Klein–Gordon levels of a spinless particle in an algebraic well, from both sides

In the continuum in three dimensions (ħ = c = 1, unit mass), (E − V)²ψ = (1 − ∇²)ψ with V = −1.2/(1 + 0.01r²)². Bound the lowest positive E for ℓ = 1, ℓ = 2 and ℓ = 3. Errors are relative to the binding energy 1 − E.

Bounds are rounded outwards (lower ones down, upper ones up). Errors come from the printed numbers.

In each sector, and for any φ(r), completing a square gives 1 − ∇² ≥ M = 1 + φ′ + (2ℓ + 2)φ/r − φ². A solution needs (E − V)² ≥ M somewhere, and V ≤ 0, so E ≥ inf L with L = V + √M. From above, a trial energy E < 1 is at or above the level once ⟨(E − V)²⟩ ≥ 1 + ⟨p²⟩ in some state, so any reduced radial function u gives E ≤ ⟨V⟩ + √(1 + ⟨p²⟩ − ⟨V²⟩ + ⟨V⟩²). From a simple start, and with coefficients from convex optimization, each step adds the term that does best and can be rounded and proved in interval arithmetic, with near ties going to the shorter formula. A few of the others, picked by rank, are compared with it, using unrounded and uncertified optima. The tables give L at a few radii, the lower bound's error, and the time to round and prove it. Errors are measured from the middle of a validated node count's interval.

Take ℓ = 1.
1. With φ = 0.6, M = 2.4/r + 0.64 and L ≥ 0.189, tightest at r ≈ 3.0.
2. Adding r/(100 + r²) removes 95% of the error. That gain would be 94% as large with r e^(−0.1r) and 24% with e^(−0.1r). With φ = 0.06 + 19.8r/(100 + r²), M = 0.24/r + 0.9964 + 99/(100 + r²) − 2.376r/(100 + r²) − 431.64r²/(100 + r²)² and L ≥ 0.2516, tightest at r ≈ 2.8 and 8.1.
3. Adding r/(25 + r²) removes 91% of the error. That gain would be 98% as large with r e^(−r) and 24% with r/(2 + r). The constant drops out. With φ = 19.44r/(100 + r²) + 0.764r/(25 + r²), M = 1 + 3.82/(25 + r²) + 97.2/(100 + r²) − 2.111696r²/(25 + r²)² − 29.70432r²/((100 + r²)(25 + r²)) − 416.7936r²/(100 + r²)² and L ≥ 0.25481, tightest at r ≈ 3.0.
4. Adding r/√(4 + r²) removes 54% of the error. That gain would be 83% as large with r/(4 + r²) and under 1% with a constant. With φ = 19.43r/(100 + r²) + 0.88r/(25 + r²) − 0.01213r/√(4 + r²), φ′ + 4φ/r = 19.43(500 + 3r²)/(100 + r²)² + 0.88(125 + 3r²)/(25 + r²)² − 0.04852(5 + r²)/(4 + r²)^(3/2) and L ≥ 0.25499, tightest at r ≈ 3.1 and 6.0.
A node count gives 0.2551456 < E < 0.2551457.
step | L(1) | L(2.2) | L(3.3) | L(4.6) | L(7) | error | time
1 | 0.567 | 0.224 | 0.193 | 0.260 | 0.451 | 8.9% | 20 ms
2 | 0.2902 | 0.2535 | 0.2525 | 0.2565 | 0.2537 | 0.48% | 50 ms
3 | 0.25683 | 0.25515 | 0.25486 | 0.25533 | 0.25520 | 0.045% | 0.1 s
4 | 0.25539 | 0.25520 | 0.25501 | 0.25520 | 0.25580 | 0.021% | 0.2 s
u = r² e^(−0.67r) has ⟨p²⟩ = 0.4489, ⟨V⟩ ≈ −0.9171 and ⟨V²⟩ ≈ 0.8751, so the root is about 1.1895 and E ≤ 0.273 (2.4%). u = r² e^(−1.19√(r² + 25)) has ⟨p²⟩ ≈ 0.4568974, ⟨V⟩ ≈ −0.9435295 and ⟨V²⟩ ≈ 0.9101901, so the root is about 1.1987307 and E ≤ 0.255202 (0.0076%). The Schrödinger level, near 0.2832 with its rest mass, is too high by about 3.8%.

Take ℓ = 2.
1. With φ = 0.8, M = 4.8/r + 0.36 and L ≥ 0.357, tightest at r ≈ 3.9.
2. Adding r e^(−r) removes 66% of the error. That gain would be 71% as large with e^(−0.5r). With φ = 0.86 − 1.59r e^(−r), M = 5.16/r + 0.2604 − 11.13e^(−r) + 4.3248r e^(−r) − 2.5281r²e^(−2r) and L ≥ 0.391, tightest at r ≈ 1.3 and 4.3.
3. Adding e^(−r) removes 35% of the error. That gain would be 89% as large with r e^(−0.05r). With φ = 0.91 − 3r e^(−r) + 3.3e^(−r), M = 5.46/r + 0.1719 + 19.8e^(−r)/r − 30.306e^(−r) + 8.46r e^(−r) − 10.89e^(−2r) + 19.8r e^(−2r) − 9r²e^(−2r) and L ≥ 0.397, tightest at r ≈ 2.3 and 4.5.
A node count gives 0.4081748 < E < 0.4081749.
step | L(2) | L(2.9) | L(4) | L(5.4) | L(8) | error | time
1 | 0.552 | 0.399 | 0.357 | 0.398 | 0.534 | 8.6% | 20 ms
2 | 0.414 | 0.412 | 0.393 | 0.407 | 0.509 | 2.9% | 60 ms
3 | 0.406 | 0.402 | 0.399 | 0.406 | 0.485 | 1.9% | 0.1 s
u = r³ e^(−0.77r) has ⟨p²⟩ = 0.5929, ⟨V⟩ ≈ −0.8269 and ⟨V²⟩ ≈ 0.7204, so the root is about 1.2475 and E ≤ 0.421 (2.2%). u = r³ e^(−1.35√(r² + 36)) has ⟨p²⟩ ≈ 0.6099102, ⟨V⟩ ≈ −0.8516653 and ⟨V²⟩ ≈ 0.7479546, so the root is about 1.2598767 and E ≤ 0.408212 (0.0063%).

Take ℓ = 3.
1. With φ = 0.86, M = 6.88/r + 0.2604 and L ≥ 0.507, tightest at r ≈ 4.6 and ∞.
2. Adding r/(100 + r²) removes 96% of the error. That gain would be 97% as large with r e^(−0.1r). With φ = 0.1 + 19.28r/(100 + r²), M = 0.8/r + 0.99 + 173.52/(100 + r²) − 3.856r/(100 + r²) − 410.2784r²/(100 + r²)² and L ≥ 0.5452, tightest at r ≈ 4.0 and 8.6.
3. Adding r/(25 + r²) removes 84% of the error. That gain would be 90% as large with r e^(−0.2r). The constant drops out. With φ = 19.56r/(100 + r²) + 0.879r/(25 + r²), M = 1 + 7.911/(25 + r²) + 176.04/(100 + r²) − 2.530641r²/(25 + r²)² − 34.38648r²/((100 + r²)(25 + r²)) − 421.7136r²/(100 + r²)² and L ≥ 0.54671, tightest at r ≈ 4.0 and 6.8.
A node count gives 0.5469996 < E < 0.5469997.
step | L(2) | L(3.5) | L(4.8) | L(6.3) | L(9) | error | time
1 | 0.814 | 0.540 | 0.509 | 0.548 | 0.646 | 8.8% | 20 ms
2 | 0.5736 | 0.5461 | 0.5460 | 0.5473 | 0.5455 | 0.40% | 60 ms
3 | 0.54941 | 0.54682 | 0.54686 | 0.54681 | 0.55085 | 0.064% | 0.1 s
u = r⁴ e^(−0.85r) has ⟨p²⟩ = 0.7225, ⟨V⟩ ≈ −0.74281 and ⟨V²⟩ ≈ 0.58874, so the root is about 1.29828 and E ≤ 0.5555 (1.9%). u = r⁴ e^(−1.23√(r² + 25)) has ⟨p²⟩ ≈ 0.7421611, ⟨V⟩ ≈ −0.7631385 and ⟨V²⟩ ≈ 0.6080059, so the root is about 1.3101662 and E ≤ 0.547028 (0.0063%).

Without the node counts, the best bounds above put the steps from one of these levels to the next between 0.141 and 0.154, and between 0.138 and 0.151.